Squares of differential operators for a quartic dispersion

(a) On the line, with p = −i d/dx, let H = p⁴ + px²p + 2x⁴ − 4x². Enclose E₀, the infimum of ⟨H⟩.
(b) As in (a), with H = p⁴ + 2px²p + 2x⁴ − 4x².

Bounds are rounded outwards (lower ones down, upper ones up). Gaps and percentages come from the rounded numbers as printed.

(a) H is real, so take ψ real. Products are reduced by parts: ∫fψψ′ = −½∫f′ψ², ∫fψ′ψ″ = −½∫f′ψ′² and ∫fψψ″ = ∫(½f″ψ² − fψ′²).

The squares
  ‖ψ″ − (1/2)x²ψ + (4/5)ψ‖² = ⟨p⁴ + px²p − (8/5)p² + (1/4)x⁴ − (4/5)x² − 9/25⟩
  (7/4)‖x²ψ − (36/35)ψ‖² = ⟨(7/4)x⁴ − (18/5)x² + 324/175⟩
  (8/5)‖ψ′ + (1/2)xψ‖² = ⟨(8/5)p² + (2/5)x² − 4/5⟩
add up to ⟨H + 121/175⟩, so E₀ ≥ −121/175 > −0.692.

Mixing xψ′ into the squares does better:
  ‖ψ″ + (141/100)x²ψ + (39/20)xψ′ + (63/100)ψ‖² = ⟨p⁴ + (393/400)px²p − (321/100)p² + (19881/10000)x⁴ − (64719/10000)x² + 4971/2500⟩
  (119/10000)‖x²ψ + (15/17)xψ′ − (83/119)ψ‖² = ⟨(63/6800)px²p + (119/10000)x⁴ − (481/10000)x² + 3901/297500⟩
  (7/850)‖xψ′ − (1/7)ψ‖² = ⟨(7/850)px²p + 4/2975⟩
  (321/100)‖ψ′ + (284/321)xψ‖² = ⟨(321/100)p² + (20164/8025)x² − 71/25⟩
  (59/8025)‖xψ‖² = ⟨(59/8025)x²⟩
These add up to ⟨H − 293/350⟩, so E₀ ≥ 293/350 > 0.837.

The state e^(−x²/2) has ⟨p⁴⟩ = 3/4, ⟨px²p⟩ = 3/4, ⟨x⁴⟩ = 3/4 and ⟨x²⟩ = 1/2, so E₀ ≤ 3/4 + 3/4 + 3/2 − 2 = 1.

The state (1 + x²/3)e^(−2x²/3) has ⟨p⁴⟩ = 140/249, ⟨px²p⟩ = 273/332, ⟨x⁴⟩ = 4833/5312 and ⟨x²⟩ = 381/664, so E₀ ≤ 140/249 + 273/332 + 4833/2656 − 381/166 = 7243/7968 < 0.910.

So 0.837 ≤ E₀ ≤ 0.910, a gap of 3.1% of the height above the least value of H's Weyl symbol (2.39). Numerically (uncertified) E₀ ≈ 0.8933. On the same scale the lower bounds −0.692 and 0.837 miss it by 66% and 2.4%, and the upper bounds 1.000 and 0.910 by 4.5% and 0.70%.

(b) The squares
  ‖ψ″ − x²ψ + (4/3)ψ‖² = ⟨p⁴ + 2px²p − (8/3)p² + x⁴ − (8/3)x² − 2/9⟩
  ‖x²ψ − ψ‖² = ⟨x⁴ − 2x² + 1⟩
  (8/3)‖ψ′ + (1/2)xψ‖² = ⟨(8/3)p² + (2/3)x² − 4/3⟩
add up to ⟨H − 5/9⟩, so E₀ ≥ 5/9 > 0.555.

Mixing xψ′ into the squares does better:
  ‖ψ″ + (7/5)x²ψ + (54/25)xψ′ + (4/5)ψ‖² = ⟨p⁴ + (1166/625)px²p − (94/25)p² + (49/25)x⁴ − (854/125)x² + 214/125⟩
  (1/25)‖x²ψ + (7/5)xψ′ − ψ‖² = ⟨(49/625)px²p + (1/25)x⁴ − (31/125)x² + 12/125⟩
  (7/125)‖xψ′ + (6/7)ψ‖² = ⟨(7/125)px²p − 6/875⟩
  (94/25)‖ψ′ + (85/94)xψ‖² = ⟨(94/25)p² + (289/94)x² − 17/5⟩
  (13/2350)‖xψ‖² = ⟨(13/2350)x²⟩
These add up to ⟨H − 1399/875⟩, so E₀ ≥ 1399/875 > 1.598.

The state e^(−x²/2) has ⟨p⁴⟩ = 3/4, ⟨px²p⟩ = 3/4, ⟨x⁴⟩ = 3/4 and ⟨x²⟩ = 1/2, so E₀ ≤ 3/4 + 3/2 + 3/2 − 2 = 7/4 = 1.75.

So 1.598 ≤ E₀ ≤ 1.750, a gap of 5.6% of the height above the least value of H's Weyl symbol (2.71). Numerically (uncertified) E₀ ≈ 1.7097. On the same scale the lower bounds 0.555 and 1.598 miss it by 43% and 4.1%, and the upper by 1.5%.